Anticommuting sets for the cluster model in a field on a triangle

Each site has a spin ½ with Pauli matrices X, Y, Z, and a string is a product of these. Enclose the lowest eigenvalue E₀ of
  (a) H = −2X₁Z₂Z₃ − 2Z₁X₂Z₃ − 2Z₁Z₂X₃ − X₁ − X₂ − X₃
  (b) H = −3X₁Z₂Z₃ − 3Z₁X₂Z₃ − 3Z₁Z₂X₃ − Y₁ − 2Y₂ − Y₃
  (c) H = −4X₁Z₂Z₃ − 2Z₁X₂Z₃ − Z₁Z₂X₃ − 2X₁ − 2X₂ − 3X₃

Bounds are rounded outwards (lower ones down, upper ones up). Percentages come from the rounded numbers as printed.

(a) Giving each term its own lowest eigenvalue, E₀ ≥ −9. These terms anticommute:
  X₁Z₂Z₃ with X₂, X₃
  Z₁X₂Z₃ with X₁, X₃
  Z₁Z₂X₃ with X₁, X₂
A sum Σ aP of mutually anticommuting strings squares to Σ a², so it is at least −√(Σ a²). Splitting the terms into such groups,
  −X₁ − 2Z₁Z₂X₃ ≥ −√(1 + 4) = −√5
  −X₂ − 2X₁Z₂Z₃ ≥ −√(1 + 4) = −√5
  −X₃ − 2Z₁X₂Z₃ ≥ −√(1 + 4) = −√5
and E₀ ≥ −3√5 ≥ −6.7083.

For an upper bound, take the state (unnormalized, with Z = 1 on ↑):
  3|↑↑↑⟩ + 2|↑↑↓⟩ + 2|↑↓↑⟩ − 2|↑↓↓⟩ + 2|↓↑↑⟩ − 2|↓↑↓⟩ − 2|↓↓↑⟩ − 3|↓↓↓⟩ on sites 1, 2 and 3, with ⟨X₁⟩ = ⟨X₂⟩ = ⟨X₃⟩ = 4/21, ⟨X₁Z₂Z₃⟩ = ⟨Z₁X₂Z₃⟩ = ⟨Z₁Z₂X₃⟩ = 20/21
This gives ⟨H⟩ = −2·(20/21) − 2·(20/21) − 2·(20/21) − 4/21 − 4/21 − 4/21 = −44/7 ≤ −6.2857.

Hence −6.7083 ≤ E₀ ≤ −6.2857, a gap of 6.7% of the trial energy's depth below the spectrum's mean (at 0). Numerically (uncertified) E₀ ≈ −6.2915, so the lower bound has 99% of the slack.

(b) Term by term, E₀ ≥ −13. These terms anticommute:
  X₁Z₂Z₃ with Y₁, Y₂, Y₃
  Z₁X₂Z₃ with Y₁, Y₂, Y₃
  Z₁Z₂X₃ with Y₁, Y₂, Y₃
Grouping the terms,
  −Y₁ − 3Z₁Z₂X₃ ≥ −√(1 + 9) = −√10
  −2Y₂ − 3Z₁X₂Z₃ ≥ −√(4 + 9) = −√13
  −3X₁Z₂Z₃ − Y₃ ≥ −√(9 + 1) = −√10
and E₀ ≥ −2√10 − √13 ≥ −9.9302.

Putting a = ⟨P⟩ gives Σ⟨P⟩² ≤ 1 on any such set. These inequalities can be added with weights, even where the sets overlap. The weighted sets
  3 × {Z₁Z₂X₃, Y₁}
  1 × {Z₁Z₂X₃, Y₂}
  4 × {Z₁X₂Z₃, Y₂}
  1 × {X₁Z₂Z₃, Y₂}
  3 × {X₁Z₂Z₃, Y₃}
add up to 4⟨X₁Z₂Z₃⟩² + 4⟨Z₁X₂Z₃⟩² + 4⟨Z₁Z₂X₃⟩² + 3⟨Y₁⟩² + 6⟨Y₂⟩² + 3⟨Y₃⟩² ≤ 12. By Cauchy–Schwarz, with each squared coupling divided by its coefficient in that sum,
  ⟨H⟩² ≤ 12·(9/4 + 9/4 + 9/4 + 1/3 + 4/6 + 1/3) = 97,
so E₀ ≥ −√97 ≥ −9.8489.

For an upper bound, start from the state with Z₁Z₂X₃ = Z₁X₂Z₃ = X₁Z₂Z₃ = 1. With c = cos θ and s = sin θ, U = exp(iθG/2) has U†PU = cP + i·sPG if P anticommutes with G. Apply U for
  G = X₁X₂Z₃, c₁ = 12/13, s₁ = 5/13
Only products of the fixed strings have nonzero means in the starting state, so ⟨X₁Z₂Z₃⟩ = ⟨Z₁X₂Z₃⟩ = ⟨Z₁Z₂X₃⟩ = c₁ = 12/13, ⟨Y₁⟩ = ⟨Y₂⟩ = ⟨Y₃⟩ = s₁ = 5/13. This gives ⟨H⟩ = −3·(12/13) − 3·(12/13) − 3·(12/13) − 5/13 − 2·(5/13) − 5/13 = −128/13 ≤ −9.8461.

Hence −9.8489 ≤ E₀ ≤ −9.8461, a gap of 0.028% of the trial energy's depth below the spectrum's mean (at 0). Numerically E₀ ≈ −9.84886, so the upper bound has all of the slack, but for rounding.

(c) Term by term, E₀ ≥ −14. These terms anticommute:
  X₁Z₂Z₃ with X₂, X₃
  Z₁X₂Z₃ with X₁, X₃
  Z₁Z₂X₃ with X₁, X₂
Grouping the terms,
  −2X₁ − 2Z₁X₂Z₃ ≥ −√(4 + 4) = −2√2
  −2X₂ − Z₁Z₂X₃ ≥ −√(4 + 1) = −√5
  −3X₃ − 4X₁Z₂Z₃ ≥ −√(9 + 16) = −5
and E₀ ≥ −5 − 2√2 − √5 ≥ −10.0645.

The weighted sets
  1 × {Z₁Z₂X₃, X₁}
  1 × {Z₁X₂Z₃, X₁}
  1 × {Z₁X₂Z₃, X₃}
  2 × {X₁Z₂Z₃, X₂}
  2 × {X₁Z₂Z₃, X₃}
add up to 4⟨X₁Z₂Z₃⟩² + 2⟨Z₁X₂Z₃⟩² + ⟨Z₁Z₂X₃⟩² + 2⟨X₁⟩² + 2⟨X₂⟩² + 3⟨X₃⟩² ≤ 7. By Cauchy–Schwarz,
  ⟨H⟩² ≤ 7·(16/4 + 4/2 + 1 + 4/2 + 4/2 + 9/3) = 98,
so E₀ ≥ −7√2 ≥ −9.8995.

For an upper bound, take the state:
  7|↑↑↑⟩ + 2|↑↑↓⟩ + 4|↑↓↑⟩ + 6|↑↓↓⟩ + 6|↓↑↑⟩ + 4|↓↑↓⟩ + 2|↓↓↑⟩ + 7|↓↓↓⟩ on sites 1, 2 and 3, with ⟨X₁⟩ = 20/21, ⟨X₂⟩ = 16/21, ⟨X₃⟩ = 76/105, ⟨X₁Z₂Z₃⟩ = 68/105, ⟨Z₁X₂Z₃⟩ = 32/105, ⟨Z₁Z₂X₃⟩ = −4/21
This gives ⟨H⟩ = −4·(68/105) − 2·(32/105) + 4/21 − 2·(20/21) − 2·(16/21) − 3·(76/105) = −904/105 ≤ −8.6095.

Hence −9.8995 ≤ E₀ ≤ −8.6095, a gap of 15% of the trial energy's depth below the spectrum's mean (at 0). Numerically E₀ ≈ −8.6215, so the lower bound has over 99% of the slack. In the numerical ground state the sets have Σ⟨P⟩² ≈ 0.94, 1.00, 0.66, 1.00, 0.94. Equality in the bound would need, among other things, ⟨Z₁Z₂X₃⟩ ≈ 0.71, ⟨Z₁X₂Z₃⟩ ≈ 0.71 and ⟨X₁Z₂Z₃⟩ ≈ 0.71, where that state has −0.14, 0.29 and 0.60.